Cutting [7]phenacene into fragments: lower bounds in the Hubbard model

The molecule is C₃₀H₁₈, with the SMILES c1ccc2c(c1)ccc1c2ccc2c1ccc1c3ccc4ccccc4c3ccc12. Its 30 carbons, numbered in that order, have one π orbital each, and the 36 bonds are 1–2–3–4–5–6, 7–8–…–30, 1–6, 4–10, 5–7, 9–14, 13–30, 17–30, 18–27 and 21–26. The Hamiltonian is H = −t Σ hᵢⱼ + U Σ nᵢ↑nᵢ↓, where hᵢⱼ = Σσ (c†ᵢσ cⱼσ + h.c.) hops along a bond. Here t = 1 and U = 3, so energies are in units of t.

We bound E₀, the lowest energy of this finite lattice model with 30 π electrons, using interacting pieces of at most six atoms.

Bounds are rounded outwards (lower ones down, upper ones up), unless marked “about”. Gaps and percentages come from the printed numbers.

From above, the best determinant found, which breaks spin symmetry with |n↑ − n↓| up to 0.60, gives −20.875 and a matrix-product state of bond dimension 300 gives E₀ ≤ −24.223, with a hopping energy of −38.0. For a lower bound, put xᵢ = nᵢ − 1 and qᵢ = xᵢ²/2. Since Σxᵢ = 0, the on-site terms equal 3Σqᵢ. If H is cut into pieces, E₀ is at least the sum of their lowest eigenvalues, each taken over all electron numbers N and spins S (Anderson's bound).

Start with the stars (an atom and its neighbours). Each term is shared equally among those of the 30 pieces that contain it. Like pieces share a row.

piece | how many | N, S | energy ≥
−(1/2)(h₁₂ + h₂₃) + q₁ + q₂ + q₃ | 4 | 3, 1/2 | −0.9101
−(1/2)(h₁₆ + h₅₆) + q₁ + q₆ + (3/4)q₅ | 14 | 3, 1/2 | −0.9389
−(1/2)(h₃₄ + h₄₅ + h₄,₁₀) + q₃ + (3/4)(q₄ + q₅ + q₁₀) | 10 | 4, 1 | −1.2667
−(1/2)(h₄₅ + h₅₆ + h₅₇) + (3/4)(q₄ + q₅) + q₆ + q₇ | 2 | 4, 1 | −1.2426

So E₀ ≥ −4×0.9101 − 14×0.9389 − 10×1.2667 − 2×1.2426 = −31.9372. The pieces' ground states disagree: ⟨h₃₄⟩ is 1.04 in {3, 4, 5, 10} but 1.37 in {2, 3, 4} (the symmetry-averaged trial state has 1.03), and ⟨q₄⟩ is 0.103 in {4, 9, 10, 11} but 0.202 in {3, 4, 5, 10} (the trial state has 0.167). Moving a little of a term to the piece where it contributes the higher energy raises the sum.

The next table tunes the shares, then adds a free-electron piece that spans the whole graph (its minimum is −Σ|one-electron levels|), and then lets overlapping pieces trade terms Sᵢ·Sⱼ, xᵢxⱼ and longer hops that cancel in the sum.

pieces | how many | atoms in each | equal | tuned | free piece | trades | gap/hopping energy | seconds
bonds | 36 | 2 | −53.01 | −52.94 | −37.09 | −37.09 | 34% | 3.7
stars | 30 | 3–4 | −31.94 | −28.68 | −28.68 | −28.61 | 12% | 5.9
connected triples | 54 | 3 | −35.66 | −33.17 | −31.18 | −31.12 | 18% | 13
hexagons | 7 | 6 | −30.87 | −30.82 | −29.11 | −28.91 | 12% | 9.2
connected sets of four | 95 | 4 | −35.79 | −28.25 | −28.25 | −27.16 | 7.7% | 73
bonds with all their neighbours | 36 | 4–6 | −31.71 | −27.83 | −27.83 | −26.27 | 5.4% | 76

For the bonds with all their neighbours, the three steps remove 52%, 0% and 21% of the equal shares' gap. The stars end above the hexagons, although the latter have up to six atoms. Without the free piece, the tuned bonds do worse than simply dropping U, which gives about −42.44.

Here is a whole certificate on the stars, with the shares from the column “tuned” rounded. Copies are images under the twofold symmetry of H. A piece's slack is its mean in the symmetry-averaged trial state less its bound.

piece | copies | N, S | energy ≥ | slack
−0.5h₁₂ − 0.6h₂₃ − 0.2q₁ + 2.8q₂ + 0.5q₃ | 2 | 2, 0 or 4, 0 | −0.973 | 0.131
−0.5h₁₂ − 0.6h₁₆ + 2.9q₁ − 0.2q₂ + 0.8q₆ | 2 | 2, 0 or 4, 0 | −0.908 | 0.121
−0.4h₁₆ − 0.3h₅₆ + 0.3q₁ − 0.1q₅ + 1.9q₆ | 2 | 2, 0 or 4, 0 | −0.607 | 0.101
−0.4(h₂₃ + h₃₄) + 0.4q₂ + 2.2q₃ − 0.1q₄ | 2 | 3, 1/2 | −0.668 | 0.115
−0.6h₃₄ − 0.5(h₄₅ + h₄,₁₀) + 0.3q₃ + 3.1q₄ | 2 | tie, 3 to 5 electrons | −1.194 | 0.195
−0.5h₄₅ − 0.7(h₅₆ + h₅₇) + 3.2q₅ + 0.3q₆ + 0.2q₇ | 2 | 4, 1 | −1.490 | 0.238
−0.5(h₄,₁₀ + h₉,₁₀) − 0.6h₁₀,₁₁ + 3.1q₁₀ + 0.1q₁₁ | 2 | tie, 3 to 5 electrons | −1.221 | 0.207
−0.3h₅₇ − 0.4h₇₈ − 0.1q₅ + 2.1q₇ + 0.4q₈ | 2 | 2, 0 or 4, 0 | −0.565 | 0.096
−0.6h₇₈ − 0.4h₈₉ + 0.7q₇ + 2.5q₈ − 0.1q₉ | 2 | 2, 0 or 4, 0 | −0.854 | 0.119
−0.6h₈₉ − 0.5(h₉,₁₀ + h₉,₁₄) + 0.1q₈ + 3.1q₉ | 2 | tie, 3 to 5 electrons | −1.221 | 0.211
−0.5(h₉,₁₄ + h₁₃,₁₄) − 0.6h₁₄,₁₅ + 3.1q₁₄ + 0.1q₁₅ | 2 | tie, 3 to 5 electrons | −1.221 | 0.207
−0.4h₁₀,₁₁ − 0.5h₁₁,₁₂ − 0.1q₁₀ + 2.4q₁₁ + 0.5q₁₂ | 2 | 3, 1/2 | −0.752 | 0.114
−0.5h₁₁,₁₂ − 0.4h₁₂,₁₃ + 0.5q₁₁ + 2.4q₁₂ − 0.1q₁₃ | 2 | 3, 1/2 | −0.752 | 0.115
−0.6h₁₂,₁₃ − 0.5(h₁₃,₁₄ + h₁₃,₃₀) + 0.1q₁₂ + 3.1q₁₃ | 2 | tie, 3 to 5 electrons | −1.221 | 0.206
−0.4h₁₄,₁₅ − 0.5h₁₅,₁₆ − 0.1q₁₄ + 2.4q₁₅ + 0.5q₁₆ | 2 | 3, 1/2 | −0.752 | 0.113

So E₀ ≥ −2×0.973 − 2×0.908 − 2×0.607 − 2×0.668 − 2×1.194 − 2×1.490 − 2×1.221 − 2×0.565 − 2×0.854 − 2×1.221 − 2×1.221 − 2×0.752 − 2×0.752 − 2×1.221 − 2×0.752 = −28.798. The slacks of all copies add up to 4.578, which is this certificate's gap up to rounding, and 10% of that lies in the piece on {4, 5, 6, 7} and its image. The best entry in the table of all the cuts gives −26.27 ≤ E₀ ≤ −24.223.